A two-dimensional exciton moving across a magnetic field

An electron and a hole with mass ratio m_h/m_e = 1.5 have pseudomomentum K = 3 across a field B = 1, which puts their guiding centres K/B = 3 apart. In units with reduced mass and Coulomb coupling 1, their relative motion has H = ½(p + A)² + 0.12(x − 3)² + 0.12y² − 1/r, with A = (−0.1y, 0.1x). Enclose E, the lowest level, in the 2D continuum.

Bounds, including intermediate ones, are rounded outwards (lower ones down, upper ones up), and each ε up to which W ≥ 0 is proved is rounded down. Gaps and percentages come from the printed numbers.

Expanded, H = H₀ − 1/r with H₀ = ½p² + 0.125r² − 0.72x + 0.1L_z + 1.08. Its normal modes have Ω⁴ − 0.52Ω² + 0.0576 = 0, or Ω = 0.4 and 0.6. So its spectrum starts at E₀ = 0.5.

By the diamagnetic inequality, 0.49(p + A)² − 1/r ≥ −2/0.98. The rest of H is at least 0.069, so E ≥ −1.972. Giving 0.41p² to the attraction puts its level n = 1/2 at −2/0.82. Then H₀ − 0.41p² has Ω⁴ − 0.11Ω² + 0.001225 = 0, or Ω = 0.1121 and 0.3121; and a classical minimum of −0.2530, so it's at least −0.041. Together, E ≥ −2.481. From above, the trial function e^(−λr) with n, m = 1/2, 0 has ⟨H⟩ = 0.5λ² − 2λ + 1.08 + 0.1875/λ², and λ = 2 gives E ≤ −0.873.

To prove E ≥ ε, show that H − ε has no negative eigenvalue. For a share t of the kinetic energy, write H − ε = [t(p² + λ²)/2 − 1/r] + W. The bracket is diagonal in the Sturmians, which are Coulomb functions with the common exponent λ and ⟨1/r⟩ = 1. Its entries are tλn − 1, with n = radial nodes + |m| + ½, so only the first few are negative. If W ≥ 0, then W ≥ WP(PWP)⁻¹PW for any projector P (Aronszajn), and with P on a few Sturmians that leaves a finite matrix. For one function φ, with w = ⟨s, Wφ⟩ on each Sturmian s, the determinant changes sign, so that one negative eigenvalue is lifted, if ⟨φ, Wφ⟩ + Σw²/(tλn − 1) < 0. Sturmians left out of a table have w = 0.

Take t = 0.52, λ = 2.2 and ε = −0.968. Then H₀ − 0.26p² has Ω⁴ − 0.26Ω² + 0.0121 = 0, or Ω = 0.2464 and 0.4464; and a classical minimum of −0.05105, so it's at least 0.29535. That is at least ε + tλ²/2 = 0.2904, so W ≥ 0. For the single Sturmian φ with n, m = 1/2, 0, which L_z annihilates,
  Wφ = [0.528/r − 0.372 + 0.125r² − 0.72x]φ.
The table has each operator's element between s and φ at λ = 1. By scaling, w is their sum with the weights −0.372/2.2 ≈ −0.169091, 0.125/2.2³ ≈ 0.0117393 and −0.72/2.2² ≈ −0.148760, plus 0.528 for s = φ.
s (n, m) | overlap | r² | x | w | tλn − 1 | w²/(tλn − 1)
1/2, 0 | 1/2 | 3/4 | 0 | 0.45226 | −0.428 | −0.47790
3/2, 0 | −1/2 | −9/4 | 0 | 0.058132 | 0.716 | 0.0047197
3/2, 1 | 0 | 0 | 3√2/8 | −0.078892 | 0.716 | 0.0086927
3/2, −1 | 0 | 0 | 3√2/8 | −0.078892 | 0.716 | 0.0086927
5/2, 0 | 0 | 9/4 | 0 | 0.026413 | 1.86 | 3.75e-4
5/2, 1 | 0 | 0 | −√6/8 | 0.045548 | 1.86 | 0.00112
5/2, −1 | 0 | 0 | −√6/8 | 0.045548 | 1.86 | 0.00112
7/2, 0 | 0 | −3/4 | 0 | −0.0088045 | 3.004 | 2.58e-5
The last column and ⟨φ, Wφ⟩ = 0.45226 add up to −8.9e-4 < 0. That lifts the bracket's only negative entry, so E ≥ −0.968.

A mixture φ = Σ c·s does better, at t = 0.67, λ = 1.8 and ε = −0.92. Then H₀ − 0.335p² has Ω⁴ − 0.185Ω² + 0.0052563 = 0, or Ω = 0.18723 and 0.38723; and a classical minimum of −0.099807, so it's at least 0.18742. That covers ε + tλ²/2 = 0.1654. With ⟨X⟩ for ⟨s, Xφ⟩ at λ = 1.8,
  w = ⟨s, Wφ⟩ = 0.594·n·c + 0.38⟨1⟩ + 0.125⟨r²⟩ − 0.72⟨x⟩ + 0.1⟨L_z⟩.
s (n, m) | c | ⟨1⟩ | ⟨r²⟩ | ⟨x⟩ | ⟨L_z⟩ | w | tλn − 1 | w²/(tλn − 1)
1/2, 0 | 20 | 5.278 | 2.186 | 0.3274 | 0 | 7.983 | −0.397 | −160.5
3/2, 0 | 1 | −4.7222 | −6.0442 | −0.98209 | 0 | −0.9519 | 0.809 | 1.1
3/2, 1 | 1 | 0.83333 | 1.2860 | 2.7826 | 0.83333 | −0.5517 | 0.809 | 0.38
3/2, −1 | 1 | 0.83333 | 1.2860 | 2.7826 | −0.83333 | −0.7184 | 0.809 | 0.64
5/2, 0 | 0 | −0.55556 | 5.0154 | 0.98209 | 0 | −0.2913 | 2.015 | 0.042
5/2, 1 | 0 | −0.48113 | −2.2274 | −1.2285 | −0.48113 | 0.3752 | 2.015 | 0.070
5/2, −1 | 0 | −0.48113 | −2.2274 | −1.2285 | 0.48113 | 0.4714 | 2.015 | 0.11
5/2, 2 | 0 | 0 | 0 | 0.6682 | 0 | −0.4811 | 2.015 | 0.11
5/2, −2 | 0 | 0 | 0 | 0.6682 | 0 | −0.4811 | 2.015 | 0.11
7/2, 0 | 0 | 0 | −0.6430 | −0.3274 | 0 | 0.1554 | 3.221 | 0.0075
7/2, 1 | 0 | 0 | 1.575 | −0.2673 | 0 | 0.3893 | 3.221 | 0.047
7/2, −1 | 0 | 0 | 1.575 | −0.2673 | 0 | 0.3893 | 3.221 | 0.047
7/2, 2 | 0 | 0 | 0 | −0.2988 | 0 | 0.2151 | 3.221 | 0.014
7/2, −2 | 0 | 0 | 0 | −0.2988 | 0 | 0.2151 | 3.221 | 0.014
9/2, 0 | 0 | 0 | −0.5144 | 0 | 0 | −0.06430 | 4.427 | 9.3e-4
9/2, 1 | 0 | 0 | −0.4067 | 0 | 0 | −0.05084 | 4.427 | 5.8e-4
9/2, −1 | 0 | 0 | −0.4067 | 0 | 0 | −0.05084 | 4.427 | 5.8e-4
Here Σ cw = 157.4 and the last column sums to −157.8. Their total is negative, so E ≥ −0.92.

Now P takes all Sturmians with n ≤ N. The upper bound is Rayleigh–Ritz's in the same shells, with its own λ, and both are checked in interval arithmetic.
N | functions | λ | t | lower | upper | gap/binding | seconds, given λ
1/2 | 1 | 2.1 | 0.55 | −0.968 | −0.873 | 0.067 | 0.03
3/2 | 4 | 1.8 | 0.67 | −0.9152 | −0.9099 | 0.0038 | 0.03
5/2 | 9 | 2 | 0.58 | −0.91370 | −0.91262 | 7.6e-4 | 0.03
9/2 | 25 | 2.5 | 0.4 | −0.9130870 | −0.9130757 | 8.0e-6 | 0.03
13/2 | 49 | 2 | 0.58 | −0.91308145 | −0.91308121 | 1.7e-7 | 0.04
The binding energy obeys 1.41308121 ≤ E₀ − E ≤ 1.41308145, and relative gaps use its lower end. The earlier lower bounds fall short of the best upper one by 75% (diamagnetic inequality), 111% (shared kinetic energy), 3.9% (one-function projection) and 0.49% (mixture).

Perturbation theory from −2 adds 1.126875 at first order, and −0.002426 (|m| = 0) and −0.04253 (|m| = 1) at second order. Its total, −0.91808, is below the best lower bound by 0.35% of the binding energy.

At N = 5/2 and λ = 2, a small t leaves more Sturmians with tλn < 1, and a large t makes W ≥ 0 fail sooner:
t | 1/(tλ) | W ≥ 0 is proved up to ε = | lower
0.06 | 8.33 | 0.361 | none found
0.1 | 5.00 | 0.269 | none found
0.3 | 1.67 | −0.202 | −0.9158
0.58 | 0.862 | −0.902 | −0.91370
0.76 | 0.658 | −1.440 | −1.440

The best Ritz function's moments (uncertified), with the first trial's in brackets, are ⟨1/r⟩ ≈ 3.94 (4.00), ⟨x²⟩ ≈ 0.226 (0.188), ⟨y²⟩ ≈ 0.185 (0.188), ⟨x⟩ ≈ 0.116 (0) and ⟨L_z⟩ ≈ −0.00201 (0). The weights of abs(m) = 0, 1 and 2 are 0.9819, 0.0175 and 5.4e-4.

Varying K/B, which leaves E₀ the same:
K/B | binding at least | at most
0.3 | 2.4447 | 2.4448
1.8 | 2.0792 | 2.0793
3 | 1.4130 | 1.4131
3.9 | 0.7002 | 0.7003

The lowest level of H + gx is concave in g, and its slope is the mean ⟨x⟩. So the chords between lower bounds at ±g and E ≤ −0.91308121 enclose that mean.
g | lower at g | lower at −g | mean ≥ | ≤
0.2 | −0.89411013 | −0.94234484 | 0.094 | 0.147
0.02 | −0.91080980 | −0.91544900 | 0.1135 | 0.1184
0.002 | −0.91285005 | −0.91331382 | 0.11558 | 0.11631
The exciton's velocity is dE/dK = 0.24·(3 − ⟨x⟩), so 0.69208 ≤ dE/dK ≤ 0.69227, against 0.72 without the field.